Free energy of a mixed-spin Heisenberg cluster of seven sites

Quantum spins a, b, d, e, f of size 3/2 and c, g of size 1/2 have H = ΣJ S·S′ = a·b + a·e + a·g + b·c + b·f + c·d + d·e + d·f + e·f. With ħ and Boltzmann's constant 1, bound F = −T ln Z at T = 3.

Bounds are rounded outwards (lower ones down, upper ones up), and the gaps between them come from the printed numbers.

There are 4⁵ × 2² = 4096 states. With X = S(S + 1) = 15/4 and 3/4, the means mₙ of Hⁿ over them are m₁ = 0, m₂ = ΣJ²XX′/3 = (6×(15/4)² + 3×(3/4)×(15/4))/3 = 495/16 and, with one triangle, def, m₃ = (2/3)ΣΠ(JX) − ΣJ³XX′/6 = (2/3)(3375/64) − (1485/16)/6 = 315/16. Exact integer traces give the next ones as 699285/256, 331065/64, 1490423235/4096, 5000261595/4096.

Adding angular momenta, b·(a + f) ≥ −6, a·(e + g) ≥ −9/2, c·(b + d) ≥ −2 and (d·e + d·f + e·f) ≥ −21/4, so H ≥ −71/4. Parallel spins give the ceiling 63/4.

Z/4096 is the mean over the spectrum of φ(x) = exp(−(1/3)x), whose derivatives alternate in sign. A Gauss, Radau or Lobatto rule replaces the spectrum by a few weighted nodes with the same first K moments. It fixes none, one or both of those two ends as nodes, and the others are the roots of an orthogonal polynomial. By Hermite's remainder it overestimates Z if it has a node at −71/4, and otherwise underestimates it.
K = 2: Radau gives (495/5536) φ(−71/4) + 0.9106 φ(495/284) ≈ 33.19 + 0.51, so F ≥ −35.506.
   Radau gives (441/496) φ(−55/28) + (55/496) φ(63/4) ≈ 1.711 + 0.001, so F ≤ −26.566.
K = 3: Lobatto gives 0.04416 φ(−71/4) + 0.8876 φ(−145/442) + 0.06825 φ(63/4) ≈ 16.39 + 0.99 + 0.0004, so F ≥ −33.520.
   Gauss, from the roots of 176x² − 112x − 5445, gives 0.5286 φ(−5.253) + 0.4714 φ(5.889) ≈ 3.045 + 0.066, so F ≤ −28.358.
K = 4: Radau, from the roots of x² − 4.0582x − 24.973, gives 0.016470 φ(−71/4) + 0.64967 φ(−3.364) + 0.33386 φ(7.423) ≈ 6.113 + 1.994 + 0.028, so F ≥ −31.242.
   Radau, from the roots of 97200x² + 359128x − 2180195, gives 0.355193 φ(−6.93094) + 0.6148 φ(3.236) + 0.02997 φ(63/4) ≈ 3.5795 + 0.2091 + 0.0002, so F ≤ −28.949.
K = 5: Lobatto, from the roots of x² + 0.54755x − 23.462, gives 0.0085889 φ(−71/4) + 0.47697 φ(−5.125) + 0.49277 φ(4.578) + 0.021670 φ(63/4) ≈ 3.188 + 2.633 + 0.107 + 0.0001, so F ≥ −30.293.
   Gauss, from the roots of x³ − 1.6037x² − 87.273x + 29.926, gives 0.2012 φ(−8.755) + 0.6449 φ(0.3412) + 0.1539 φ(10.02) ≈ 3.724 + 0.576 + 0.005, so F ≤ −29.332.
K = 6: Radau, from the roots of x³ − 5.974x² − 69.54x + 139.1, gives 0.004272 φ(−71/4) + 0.3079 φ(−6.938) + 0.5835 φ(1.805) + 0.1043 φ(11.11) ≈ 1.586 + 3.110 + 0.320 + 0.003, so F ≥ −29.793.
   Radau, from the roots of x³ + 4.792x² − 63.64x − 113.5, gives 0.12381 φ(−10.015) + 0.5753 φ(−1.649) + 0.2872 φ(6.872) + 0.01367 φ(63/4) ≈ 3.488 + 0.997 + 0.029 + 7×10⁻⁵, so F ≤ −29.474.

Twenty traces took 15 s. Gaps are relative to −T ln 4096 − F, which is 4.61 at the last row's midpoint, and some odd K are skipped.
K | F ≥ | F ≤ | gap
6 | −29.793 | −29.474 | 6.9%
7 | −29.632 | −29.533 | 2.1%
8 | −29.581 | −29.553 | 0.61%
9 | −29.5663 | −29.5595 | 0.15%
10 | −29.5630 | −29.5613 | 0.037%
12 | −29.561852 | −29.561784 | 0.0015%
14 | −29.5618062 | −29.5618040 | 4.8×10⁻⁵%
For the lower bound at K = 6, the bond-by-bond floor −105/4 gives −30.453, and the floor −15.61 from a certified diagonalization gives −29.703.

The susceptibility has χT = tr M²e^(−H/T)/Z, with M = ΣSᶻ. The same rules bound that trace, on the spectrum weighted by M², and it is divided by the opposite bound on Z. The mean of M² over all states is ΣX/3 = 27/4, that of M²H is (2/9)ΣJXX′ = 165/8, and higher powers of H give 17905/64, 276555/128, 31773135/1024, 675544285/2048. With K = 12:
T | F ≥ | F ≤ | χT ≥ | χT ≤
12 | −101.077 | −101.076 | 5.263 | 5.264
6 | −52.370 | −52.369 | 4.171 | 4.172
3 | −29.562 | −29.561 | 2.784 | 2.785
3/2 | −20.21 | −20.17 | 1.54 | 1.63
3/4 | −17.67 | −16.82 | 0.24 | 4.42